Energy bounds for the spin-1 XXZ chain with correlated random bonds

An infinite chain has spins Sₙ of length 1 (ħ = 1). A bond of type A adds 0.5 (SˣₙSˣₙ₊₁ + SʸₙSʸₙ₊₁) + SᶻₙSᶻₙ₊₁ to H, and one of type B adds SˣₙSˣₙ₊₁ + SʸₙSʸₙ₊₁ + 2 SᶻₙSᶻₙ₊₁. Each site adds (Sᶻₙ)². The letters form a Markov chain: A follows A with probability 1/3, and follows B with probability 1. Bound the ground-state energy per site, e.

Bounds are rounded outwards (lower ones down, upper ones up). Gaps and percentages come from the printed numbers.

A and B have frequencies 3/5 and 2/5. Share each term equally among the windows of three spins that hold it. H is the sum of the windows' operators, so e is at least the mean of their lowest levels.

bonds | frequency | operator | lowest level
AA | 1/5 | 0.25 (Sˣ₁Sˣ₂ + Sʸ₁Sʸ₂) + 0.5 Sᶻ₁Sᶻ₂ + 0.25 (Sˣ₂Sˣ₃ + Sʸ₂Sʸ₃) + 0.5 Sᶻ₂Sᶻ₃ + (1/3) (Sᶻ₁)² + (1/3) (Sᶻ₂)² + (1/3) (Sᶻ₃)² | −0.4723
AB | 2/5 | 0.25 (Sˣ₁Sˣ₂ + Sʸ₁Sʸ₂) + 0.5 Sᶻ₁Sᶻ₂ + 0.5 (Sˣ₂Sˣ₃ + Sʸ₂Sʸ₃) + Sᶻ₂Sᶻ₃ + (1/3) (Sᶻ₁)² + (1/3) (Sᶻ₂)² + (1/3) (Sᶻ₃)² | −0.9944
BA | 2/5 | 0.5 (Sˣ₁Sˣ₂ + Sʸ₁Sʸ₂) + Sᶻ₁Sᶻ₂ + 0.25 (Sˣ₂Sˣ₃ + Sʸ₂Sʸ₃) + 0.5 Sᶻ₂Sᶻ₃ + (1/3) (Sᶻ₁)² + (1/3) (Sᶻ₂)² + (1/3) (Sᶻ₃)² | −0.9944

So e ≥ −0.8900.

From above, cut the chain into blocks in symmetrized ground states, so that cut bonds average to zero. For example, open blocks have ground energies −0.366 for A, −1.414 for B, −1.007 for AAA, −1.984 for AAB, −1.837 for ABA and −3.029 for BAB. Cuts chosen from left to right, each after seeing the bonds of the longest allowed block and the next bond, give e ≤ −0.583 for blocks of up to 2 spins, −0.639 for 4, −0.661 for 6 and −0.672 for 8.

In the optimized lower bounds below, each window may pass to the next any operator on their common spins, which can beat the shares printed above. A gap is the distance to −0.672, as a fraction of that bound's depth below the infinite-temperature energy of 2/3.

spins | words | equal shares | gap | optimized | gap | time
3 | 3 | −0.8900 | 16% | −0.805 | 9.9% | 0.2 s
4 | 5 | −0.860 | 14% | −0.791 | 8.9% | 0.7 s
5 | 8 | −0.814 | 11% | −0.742 | 5.2% | 8 s

Hence −0.742 ≤ e ≤ −0.672. The lower bound comes from the optimized windows of five spins in this table, by a separate certificate that is not printed. As an uncertified estimate, a matrix-product state on a typical sample of 1500 bonds has −0.706 per site, which suggests that roughly 49% of this gap is the upper bound's.